Casimir bounds for Fe₆Cr as a pair of butterflies sharing a wing tip

Sites 1, 2, 3, 5, 6, 7 are Fe³⁺ (s = 5/2); site 4 is Cr³⁺ (s = 3/2). H = Σ J Sᵢ·Sⱼ over 10 bonds (model values, cm⁻¹):
J = 50 on 1–2, 5–6
J = 40 on 1–3, 2–3, 5–7, 6–7
J = 20 on 1–4, 2–4, 4–5, 4–6
Bound E₀, the lowest of its 186,624 energies, by splitting H into solvable pieces.

Bounds are rounded outwards (lower ones down, upper ones up). Gaps, the slack and its shares come from the printed numbers.

If H is a sum of pieces, E₀ is at least the sum of their lowest eigenvalues. S(A) sums the spins on the sites A, so S(A)² = Σ s(s+1) + 2Σ Sᵢ·Sⱼ. Two such spins of sizes a and b, coupled to c (written a ⊗ b → c), have S(A)·S(B) = [c(c+1) − a(a+1) − b(b+1)]/2. Images are under the 8 symmetries generated by (5 6), (1 2) and (1 5)(2 6)(3 7).

Minimizing each bond, E₀ ≥ −2×50×(5/2)×(5/2 + 1) − 4×40×(5/2)×(5/2 + 1) − 4×20×(3/2)×(5/2 + 1) = −2695. That would need S₄·S(1,2,5,6) = −4×5.25 = −21, below its minimum −16.5.

A star is a site with some of its neighbours. A linear program shares the couplings among stars:
  20 S₁·S(2,3,4) ≥ −20×(5/2)×(13/2 + 1) = −375; likewise S₂·S(1,3,4), S₅·S(4,6,7) and S₆·S(4,5,7)
  5 S₁·S(2,3) ≥ −5×(5/2)×(5 + 1) = −75; likewise S₂·S(1,3), S₅·S(6,7) and S₆·S(5,7)
  15 S₃·S(1,2) ≥ −15×(5/2)×(5 + 1) = −225; likewise S₇·S(5,6)
Pairs in several pieces get their full J: 2×20 + 2×5 = 50 on 1–2; 20 + 15 + 5 = 40 on 1–3 (and pairs equivalent by symmetry). So E₀ ≥ −4×375 − 4×75 − 2×225 = −2250. No weights do better: ⟨Sᵢ·Sⱼ⟩ = −7.5 on 1–2, 1–3, 2–3, 5–6, 5–7, 6–7; −3.75 on 1–4, 2–4, 4–5, 4–6 obeys all such inequalities at this energy. But it makes S(1,2,3)² = 26.25 + 2×(−3×7.5) = −18.75, below its minimum 0.75.

Adding triangles:
  10 S₄·S(1,2,5,6) ≥ −10×(3/2)×(10 + 1) = −165
  20 S(1,2,3)² ≥ 20×(1/2)×(3/2) = 15; likewise S(5,6,7)²
  5 S(1,2,4)² ≥ 5×(1/2)×(3/2) = 3.75; likewise S(4,5,6)²
Pairs in several pieces get their full J: 40 + 10 = 50 on 1–2; 2×10 = 20 on 1–4 (and pairs equivalent by symmetry). Subtract the squares' s(s+1) terms, 10×3.75 + 140×8.75 = 1262.5. So E₀ ≥ −165 + 2×15 + 2×3.75 − 1262.5 = −1390. Bicliques such as S(1,2)·S(3,4) gain nothing.

S(A)², S(B)² and S(A)·S(B) commute, so mixed pieces are solvable too, bonded or not:
  20 S(1,2)·S(3,4) + 15 S(1,2)² is least at 3 ⊗ 4 → 1: 20×(−15) + 15×12 = −120 [2 images]
  10 S(1,2,3)² ≥ 10×(1/2)×(3/2) = 7.5; likewise S(5,6,7)²
Pairs in several pieces get their full J: 30 + 20 = 50 on 1–2; 2×20 = 40 on 1–3 (and pairs equivalent by symmetry). Subtract the squares' s(s+1) terms, 120×8.75 = 1050. So E₀ ≥ −2×120 + 2×7.5 − 1050 = −1275.

Any state's mean energy bounds E₀ from above. A collinear state with 3, 4, 7 down frustrates 1–2, 5–6 and gives −4×250 − 4×75 + 2×312.5 = −675. In a coupled state Sᵢ acts as gᵢS(A) (projection theorem), with g = 1 at first. Joining A to B adds the energy K times the product S(A)·S(B), where K = Σ J gᵢgⱼ over the bonds between them:
  S₁ with S₂, 5/2 ⊗ 5/2 → 3: product (12 − 8.75 − 8.75)/2 = −2.75, K = 50, energy −137.5; g scales by 1/2 and 1/2.
  S₅ with S₆, 5/2 ⊗ 5/2 → 3: product (12 − 8.75 − 8.75)/2 = −2.75, K = 50, energy −137.5; g scales by 1/2 and 1/2.
  S(1,2) with S₃, 3 ⊗ 5/2 → 1/2: product (0.75 − 12 − 8.75)/2 = −10, K = 2×40×(1/2) = 40, energy −400; g scales by (12 − 10)/0.75 = 8/3 and −5/3.
  S(1,2,3) with S₄, 1/2 ⊗ 3/2 → 1: product (2 − 0.75 − 3.75)/2 = −1.25, K = 2×20×(4/3) = 160/3, energy −200/3; g scales by (0.75 − 1.25)/2 = −1/4 and 5/4.
  S(1,2,3,4) with S₇, 1 ⊗ 5/2 → 7/2: product (15.75 − 2 − 8.75)/2 = 2.5, K = 0, energy 0; g scales by (2 + 2.5)/15.75 = 2/7 and 5/7.
  S(1,2,3,4,7) with S(5,6), 7/2 ⊗ 3 → 1/2: product (0.75 − 15.75 − 12)/2 = −13.5, K = 2×20×(5/14)×(1/2) + 2×40×(1/2)×(5/7) = 250/7, energy −3375/7.
So E₀ ≤ −2×137.5 − 400 − 200/3 − 3375/7 = −25700/21, with S = 1/2.

method | certified E₀ | relative gap to −1246.8
10 bonds | ≥ −2695.0 | 116%
+ 29 stars | ≥ −2250.0 | 80%
+ 4 triangles | ≥ −1390.0 | 11%
+ 2 bicliques | ≥ −1390.0 | 11%
4 pieces as above | ≥ −1275.0 | 2.3%
SDP, ⟨O†O⟩ ≥ 0 for O linear in the spins (7 moments, <0.1 s) | ≥ −1368.4 | 9.8%
SDP, O quadratic (61 moments, <0.1 s) | ≥ −1256.8 | 0.80%
collinear | ≤ −675.0 | 46%
coupled | ≤ −1223.8 | 1.8%
matrix-product state (11 multiplets kept, S = 1/2, 0.7 s) | ≤ −1246.8 | 0

Uncertified ⟨Sᵢ·Sⱼ⟩, averaged over images, in the matrix-product state (coupled state in brackets): −2.75 (−2.75) on 1–2, −4.88 (−4.91) on 1–3, −2.38 (−2.04) on 1–4. The last split's slack, −1246.8 + 1275 = 28.2, divides among its pieces by how far their means in that state (from unrounded correlations) exceed their minima:
piece | mean | minimum | share with images
20 S(1,2)·S(3,4) + 15 S(1,2)² | −110.6 | −120 | 67%
10 S(1,2,3)² | 12.2 | 7.5 | 33%